Barta's bound for the Heisenberg model on a 9-site fragment of the body-centred cubic lattice

For 9 spins 1/2, H = Σ Sᵢ·Sⱼ over 12 bonds: 1–3, 1–4, 1–5, 1–6, 2–5, 2–6, 3–7, 3–9, 4–8, 4–9, 5–9, 6–9. Bound the lowest energy E with total Sᶻ = 1/2, and the step from E to the lowest energy with Sᶻ = 3/2.

Bounds are rounded outwards (lower ones down, upper ones up) unless marked “about”. Errors and the step's range come from the printed bounds.

Rotating the sublattice {3,4,5,6} by π about z (Marshall) makes every exchange element −1/2, so E ≥ min Hψ/ψ for any ψ > 0 on the 126 configurations with 4 spins down. By Lieb–Mattis the ground state has spin (5 − 4)/2 = 1/2, so E is its energy. If a counts antiparallel bonds, ψ = 1 has Hψ/ψ = 3 − a. As a is at most 12 and averages 12×2×4×5/(9×8) = 20/3, −9 ≤ E ≤ −3.666.

Take ψ = tᵃ with t = 1.27. Exchanging an antiparallel bond's spins adds −½t^(the change in a) to the diagonal energy. The worst configuration at each a:
a | configurations | down spins of the worst | Hψ/ψ
12 | 1 | {3,4,5,6} | −3 − ½(2t⁻² + 2t⁻³ + 8t⁻⁵) ≥ −5.319
11 | 2 | {1,2,7,9} | −2.5 − ½(t⁻² + 4t⁻³ + 6t⁻⁵) ≥ −4.695
10 | 3 | {4,5,6,7} | −2 − ½(t² + t⁻² + 8t⁻³) ≥ −5.070
9 | 4 | {2,3,4,5} | −1.5 − ½(t³ + 2t⁻¹ + 2t⁻² + 4t⁻³) ≥ −4.908
8 | 21 | {1,2,3,4} | −1 − ½(4t + 2 + 2t⁻¹) ≥ −5.328
7 | 34 | {1,4,5,7} | −0.5 − ½(t³ + 4t + 2) ≥ −5.065
6 | 32 | {1,2,3,5} | −½(2t³ + 3t + 1) ≥ −4.454
5 | 26 | {2,5,7,8} | 0.5 − ½(3t³ + 2t²) ≥ −4.186
4 | 3 | {1,2,5,6} | 1 − ½(4t³) ≥ −3.097
So E ≥ −5.328. Raising t worsens the row a = 8, and lowering it a = 12. Numerically, those values of a hold 14% and 26% of the true state's weight.

For comparison, H is the sum of the stars of 3 bonds around {3,4,5,6}, with the minima −(3 + 2)/4, so E ≥ −4×1.25 = −5.

The eigenvector certifies −4.71323 ≤ E ≤ −4.71322. Barta's and Rayleigh's bounds, each optimized, with parameters counted after symmetry and errors relative to that upper end:
  tᵃ (1 parameter): −5.326 (13%) and −4.481 (4.9%)
  a factor per bond and site (8 parameters): −4.841 (2.7%) and −4.689 (0.51%)
  + pairs at distance 2 (13 parameters): −4.808 (2.0%) and −4.700 (0.28%)
  + all pairs (14 parameters): −4.801 (1.9%) and −4.702 (0.24%)
Rayleigh's best t is about 1.362, and at its unrounded value Barta's bound is about −5.6.

With 3 spins down, such functions give [−3.971, −3.8395]. So by them alone the step lies between −3.971 + 4.702 = 0.731 and −3.8395 + 4.801 = 0.9615. That sector's eigenvector certifies [−3.84449, −3.84448], and the two eigenvectors narrow the difference to [0.86873, 0.86875].